Spectral gap of a quantum graph with nine vertices and 15 wires

The wires are AE, AH, FG of length 1; AD, BC, CF, EH, FH of length 2; AC, BD, BE, CE of length 3; AB, DG, GI of length 4. The Hamiltonian is −d²/dx², with ψ continuous and outgoing slopes that add up to zero at each vertex, so λ₁ = 0. Bound the gap λ₂. Does an extra wire raise it or lower it?

Bounds are rounded outwards (lower ones down, upper ones up). Percentages and ratios come from the printed bounds.

Cutting GI disconnects the graph, so rearrangement compares it only with an interval of the same length 37 (Nicaise): λ₂ ≥ π²/1369 ≥ 0.00720.

From above, take ψ linear on each wire, with A = −2, B = −2, C = −1, D = −1, E = −2, F = 2, G = 4, H = −1, I = 11.

wire | ℓ | ∫ψ′² | ∫ψ | ∫ψ²
AB | 4 | 0 | −8 | 16
AC | 3 | 1/3 | −9/2 | 7
AD | 2 | 1/2 | −3 | 14/3
AE | 1 | 0 | −2 | 4
AH | 1 | 1 | −3/2 | 7/3
BC | 2 | 1/2 | −3 | 14/3
BD | 3 | 1/3 | −9/2 | 7
BE | 3 | 0 | −6 | 12
CE | 3 | 1/3 | −9/2 | 7
CF | 2 | 9/2 | 1 | 2
DG | 4 | 25/4 | 6 | 52/3
EH | 2 | 1/2 | −3 | 14/3
FG | 1 | 4 | 3 | 28/3
FH | 2 | 9/2 | 1 | 2
GI | 4 | 49/4 | 30 | 724/3
all | 37 | 35 | 1 | 1024/3

With its mean removed, λ₂ ≤ 35/(1024/3 − 1²/37) = 777/7577 ≤ 0.1026.

On all such functions, ∫ψ′² − 0.099∫ψ² has the diagonal (2.720, 1.021, 1.337, 0.7863, 1.870, 1.835, 1.203, 1.835, 0.118) and the off-diagonals −1.0165 for ℓ = 1, −0.533 for ℓ = 2, −0.3828 for ℓ = 3 and −0.316 for ℓ = 4. Of its pivots 2.72, 0.984, 0.944, 0.361, −0.902, 2.22, 1.20, 3.19, 0.0035, one is negative, so these functions' gap exceeds 0.099. The rest of a general ψ vanishes at the vertices, adds its energy without a cross term, and costs at least π²/16. By Cauchy–Schwarz, 1/λ₂ ≤ 1/0.099 + 16/π², so λ₂ ≥ 0.08530. Dividing the wires into equal elements, the same two arguments give:

length | nodes | lower | upper | width/upper | time
1 | 31 | 0.08982 | 0.09065 | 0.92% | 2 ms
1/2 | 68 | 0.08993 | 0.09015 | 0.24% | 3 ms
1/4 | 142 | 0.089963 | 0.090016 | 0.059% | 10 ms
1/8 | 290 | 0.089970 | 0.089984 | 0.016% | 70 ms

On a wire of length ℓ, a solution of energy k² is fixed by its end values, which allows an exact count. The number of levels below k² is Σ⌊kℓ/π⌋ plus the number of negative Gaussian pivots of the vertex matrix with diagonal Σ cot kℓ and off-diagonals −1/sin kℓ.

Here every kℓ is below π, so only the pivots count.

k | pivots, A to I | count
0.29995 | 9.11, 3.31, 3.22, 1.25, −2.53, 7.65, 4.27, 10.9, 3.6×10⁻⁵ | 1
0.29996 | 9.11, 3.31, 3.22, 1.25, −2.53, 7.65, 4.26, 10.9, −3.5×10⁻⁵ | 2

The count alone gives 0.0899700 ≤ λ₂ ≤ 0.0899761, and its lower bound is 12 times the first one.

An extra wire adds both a connection and some length. The same count is repeated for four of the 36 pairs of vertices, starting where the trial ψ differs most.

added | ℓ | trial ψ at its vertices | new λ₂ ≥ | new λ₂ ≤ | change of midpoint
AI | 1 | −2, 11 | 0.19305 | 0.19306 | +115%
AI | 3 | −2, 11 | 0.14807 | 0.14808 | +65%
AI | 8 | −2, 11 | 0.071718 | 0.071719 | −20%
EG | 1 | −2, 4 | 0.12486 | 0.12487 | +39%
EG | 3 | −2, 4 | 0.10773 | 0.10774 | +20%
EG | 8 | −2, 4 | 0.091388 | 0.091389 | +1.6%
FG | 1 | 2, 4 | 0.096501 | 0.096502 | +7.3%
FG | 3 | 2, 4 | 0.088433 | 0.088435 | −1.7%
FG | 8 | 2, 4 | 0.072249 | 0.072250 | −20%
AB | 1 | −2, −2 | 0.089408 | 0.089409 | −0.63%
AB | 3 | −2, −2 | 0.087547 | 0.087548 | −2.7%
AB | 8 | −2, −2 | 0.080497 | 0.080498 | −11%

Among these, the largest rise is 115%, for AI of length 1, and the largest fall is 20%, for AI of length 8.